Is there a bond in the 6hπ state of FH⁹⁺?

An electron in ℝ³ has H = −½Δ − 9/r_A − 1/r_B in atomic units, with A and B fixed R apart. In ξ = (r_A+r_B)/R and η = (r_B−r_A)/R, the level that becomes 6h in the united atom, 6hπ, has axial angular momentum m = 1, no node in ξ and 4 nodes in η. With its energy E(R), does W = E + 9/R have a well, or dip under its limit at infinite R?

Bounds are rounded outwards (lower ones down, upper ones up), with distances after "good to" rounded up. The percentage and the limit on t come from the printed numbers, and are rounded down.

2pπ, 3dπ, 4fπ, 5gπ and 6hπ never cross, so at large R they end at −81/8 (n = 2 on A), −9/2 (n = 3 on A), −81/32 (n = 4 on A), −81/50 (n = 5 on A) and −9/8 (n = 6 on A), 6hπ with parabolic numbers n₁ = 0, n₂ = 4. There W ≈ −9/8 + 8/R − 4/R² − 122/(9R³) (uncertified), which repels at long range through the charges 1 and 8 of the fragments.

With E = −2p²/R², 2r_Ar_B(H−E) is the sum of X = −∂(ξ²−1)∂ + 1/(ξ²−1) + p²(ξ²−1) − 10Rξ on ξ > 1 and Y = −∂(1−η²)∂ + 1/(1−η²) + p²(1−η²) − 8Rη on |η| < 1. X's lowest eigenvalue α and Y's fifth β grow with p and cancel at the level, so 6hπ lies above a trial energy exactly when α + β > 0 there. On Laguerre and Legendre series, X and Y are diagonal plus a sum of squares. Dropping the squares beyond a cut gives exact floors under α and β, and zeroing the coefficients beyond it gives ceilings. At R = 5.9, cuts at N Laguerre and L Legendre terms give:
N | L | W ≥ | W ≤ | above −9/8?
2 | 6 | −1.33 | 0.41 | undecided
2 | 8 | −0.54 | 0.17 | yes
3 | 10 | 0.02 | 0.09 | yes
3 | 12 | 0.07 | 0.08 | yes

By the virial theorem the product RE falls as R grows, with slope −⟨−½Δ⟩. So a floor under E at R keeps W ≥ −9/8 inwards as far as (RE + 9)/(−9/8). From R = 60:
E(60) ≥ −1.15, so RW ≥ 60×(−1.15) + 9 = −60, good to 53.4.
E(53.4) ≥ −1.15, so RW ≥ 53.4×(−1.15) + 9 = −52.41, good to 46.6.
E(46.6) ≥ −1.15, so RW ≥ 46.6×(−1.15) + 9 = −44.59, good to 39.7.
E(39.7) ≥ −1.16, so RW ≥ 39.7×(−1.16) + 9 = −37.052, good to 33.
E(33) ≥ −1.16, so RW ≥ 33×(−1.16) + 9 = −29.28, good to 26.1.
E(26.1) ≥ −1.18, so RW ≥ 26.1×(−1.18) + 9 = −21.798, good to 19.4.
E(19.4) ≥ −1.19, so RW ≥ 19.4×(−1.19) + 9 = −14.086, good to 12.6.
E(12.6) ≥ −1.24, so RW ≥ 12.6×(−1.24) + 9 = −6.624, good to 5.9.
E(5.9) ≥ −1.45, so RW ≥ 5.9×(−1.45) + 9 = 0.445, which isn't negative.
These 9 steps (0.2 s) prove W ≥ −9/8 for all R ≤ 60. They exclude neither a well above −9/8 nor one beyond 60. The 8/R alone would allow steps of 8/(9/8) ≈ 7.11; the first is 6.6, and the shortest but the last 6.6.

At R = 5.9, E ≤ −1.448 lies at least 0.323 under −9/8, which is at least 21.1% of the repulsion 9/5.9. Multiplying both charges by t and dividing R by t multiplies E by t² and the repulsion by t³, so 6hπ would dip under its limit for t < 0.211.